Counting the bound states of a sech-type well on the line

(a) A particle on the line has H = −d²/dx² + V with V = −20 sech²x + sech⁶x (ħ²/2m = 1). How many levels E₀ < E₁ < … lie below the continuum among even states? Also enclose the highest of them.
(b) As in (a), with V = −20 sech²x + 6 sech⁶x.
(c) As in (a), with V = −20 sech²x + 10 sech⁶x.

Bounds are rounded outwards (lower ones down, upper ones up). Gaps and percentages come from the rounded numbers as printed.

(a) All levels below are those among even states. Put y = sech²x ∈ (0, 1], so that y′ = −2y tanh x, tanh²x = 1 − y and V = y³ − 20y. The continuum starts at 0, which is also the min–max value of any level that doesn't exist.

The Pöschl–Teller potential V₀ = −20y has levels eₙ = −(4 − 2n)² for n < 2, and a continuum from 0. Since
  V − V₀ = y³ ≥ 0
min–max gives E₂ ≥ 0. So there are at most two levels among even states.

Take φ = sech²x and the orthogonal χ = (y − 4/5)φ. Matrix elements are taken as (g, Hh) = ∫(g′h′ + Vgh). Averaging over the normalized φ², ⟨yⁿ⁺¹⟩/⟨yⁿ⟩ = 2(n + 2)/(2n + 5), so ⟨y⟩ = 4/5, ⟨y²⟩ = 24/35, ⟨y³⟩ = 64/105, ⟨y⁴⟩ = 128/231 and ⟨y⁵⟩ = 512/1001. Then
  (φ, Hφ) = ⟨4 − 24y + y³⟩ = 4 − 96/5 + 64/105 = −1532/105
  (φ, Hχ) = ⟨−16/5 + 136y/5 − 28y² − 4y³/5 + y⁴⟩ = −16/5 + 544/25 − 96/5 − 256/525 + 128/231 = −1104/1925
  (χ, Hχ) = ⟨64/25 − 704y/25 + 304y²/5 − 884y³/25 − 8y⁴/5 + y⁵⟩ = 64/25 − 2816/125 + 7296/175 − 56576/2625 − 1024/1155 + 512/1001 = −6976/34125
  ‖χ‖² = ⟨16/25 − 8y/5 + y²⟩ = 16/25 − 32/25 + 24/35 = 8/175
The Ritz values solve (E + 1532/105)(E + 872/195) = 152352/21175, so E₀ ≤ −2602/273 − √((2302/455)² + 152352/21175) < −15.2575 and E₁ ≤ −2602/273 + √((2302/455)² + 152352/21175) < −3.8047. That is below 0, so the count among even states is exactly two.

The Pöschl–Teller potential V₀ = −2773y/144 has levels eₙ = −(47/12 − 2n)² for n < 47/24, and a continuum from 0. Since
  V − V₀ + 1/4 = 1/4 − 107y/144 + y³ = (y − 1/2)²(1 + y) + y/144 ≥ 0
min–max gives E₁ ≥ −529/144 − 1/4 = −565/144.

So −3.9237 ≤ E₁ ≤ −3.8047, a gap of 3.1% of its binding energy. Numerically (uncertified) E₁ ≈ −3.80986. On the same scale the lower bound misses it by 3.0%, and the upper by 0.14%.

(b) Put y = sech²x ∈ (0, 1], so that y′ = −2y tanh x, tanh²x = 1 − y and V = 6y³ − 20y.

The Pöschl–Teller potential V₀ = −20y has levels eₙ = −(4 − 2n)² for n < 2, and a continuum from 0. Since
  V − V₀ = 6y³ ≥ 0
min–max gives E₂ ≥ 0. So there are at most two levels among even states.

Take φ = (sech x)^(3/2) and the orthogonal χ = (y − 3/4)φ. Averaging over the normalized φ², ⟨yⁿ⁺¹⟩/⟨yⁿ⟩ = (2n + 3)/(2(n + 2)), so ⟨y⟩ = 3/4, ⟨y²⟩ = 5/8, ⟨y³⟩ = 35/64, ⟨y⁴⟩ = 63/128 and ⟨y⁵⟩ = 231/512. Then
  (φ, Hφ) = ⟨9/4 − 89y/4 + 6y³⟩ = 9/4 − 267/16 + 105/32 = −357/32
  (φ, Hχ) = ⟨−27/16 + 351y/16 − 101y²/4 − 9y³/2 + 6y⁴⟩ = −27/16 + 1053/64 − 505/32 − 315/128 + 189/64 = −67/128
  (χ, Hχ) = ⟨81/64 − 1305y/64 + 401y²/8 − 231y³/8 − 9y⁴ + 6y⁵⟩ = 81/64 − 3915/256 + 2005/64 − 8085/512 − 567/128 + 693/256 = −109/512
  ‖χ‖² = ⟨9/16 − 3y/2 + y²⟩ = 9/16 − 9/8 + 5/8 = 1/16
The Ritz values solve (E + 357/32)(E + 109/32) = 4489/1024, so E₀ ≤ −233/32 − √((31/8)² + 4489/1024) < −11.685 and E₁ ≤ −233/32 + √((31/8)² + 4489/1024) < −2.876. That is below 0, so the count among even states is exactly two.

The Pöschl–Teller potential V₀ = −63y/4 has levels eₙ = −(7/2 − 2n)² for n < 7/4, and a continuum from 0. Since
  V − V₀ + 7/5 = 7/5 − 17y/4 + 6y³ = 6y(y − 1/2)² + 6(y − 23/48)² + 43/1920 ≥ 0
min–max gives E₁ ≥ −9/4 − 7/5 = −73/20.

So −3.650 ≤ E₁ ≤ −2.876, a gap of 27% of its binding energy. Numerically (uncertified) E₁ ≈ −2.8946. On the same scale the lower bound misses it by 26%, and the upper by 0.64%.

(c) Put y = sech²x ∈ (0, 1], so that y′ = −2y tanh x, tanh²x = 1 − y and V = 10y³ − 20y.

The Pöschl–Teller potential V₀ = −20y has levels eₙ = −(4 − 2n)² for n < 2, and a continuum from 0. Since
  V − V₀ = 10y³ ≥ 0
min–max gives E₂ ≥ 0. So there are at most two levels among even states.

Take φ = sech x and the orthogonal χ = (y − 2/3)φ. Averaging over the normalized φ², ⟨yⁿ⁺¹⟩/⟨yⁿ⟩ = 2(n + 1)/(2n + 3), so ⟨y⟩ = 2/3, ⟨y²⟩ = 8/15, ⟨y³⟩ = 16/35, ⟨y⁴⟩ = 128/315 and ⟨y⁵⟩ = 256/693. Then
  (φ, Hφ) = ⟨1 − 21y + 10y³⟩ = 1 − 14 + 32/7 = −59/7
  (φ, Hχ) = ⟨−2/3 + 17y − 23y² − 20y³/3 + 10y⁴⟩ = −2/3 + 34/3 − 184/15 − 64/21 + 256/63 = −184/315
  (χ, Hχ) = ⟨4/9 − 40y/3 + 119y²/3 − 221y³/9 − 40y⁴/3 + 10y⁵⟩ = 4/9 − 80/9 + 952/45 − 3536/315 − 1024/189 + 2560/693 = −2476/10395
  ‖χ‖² = ⟨4/9 − 4y/3 + y²⟩ = 4/9 − 8/9 + 8/15 = 4/45
The Ritz values solve (E + 59/7)(E + 619/231) = 8464/2205, so E₀ ≤ −1283/231 − √((664/231)² + 8464/2205) < −9.03 and E₁ ≤ −1283/231 + √((664/231)² + 8464/2205) < −2.07. That is below 0, so the count among even states is exactly two.

The Pöschl–Teller potential V₀ = −63y/4 has levels eₙ = −(7/2 − 2n)² for n < 7/4, and a continuum from 0. Since
  V − V₀ + 9/8 = 9/8 − 17y/4 + 10y³ = 10y(y − 2/5)² + 8(y − 3/8)² + 3y/20 ≥ 0
min–max gives E₁ ≥ −9/4 − 9/8 = −27/8.

So −3.38 ≤ E₁ ≤ −2.07, a gap of 60% of its binding energy. Numerically (uncertified) E₁ ≈ −2.169. On the same scale the lower bound misses it by 56%, and the upper by 4.6%.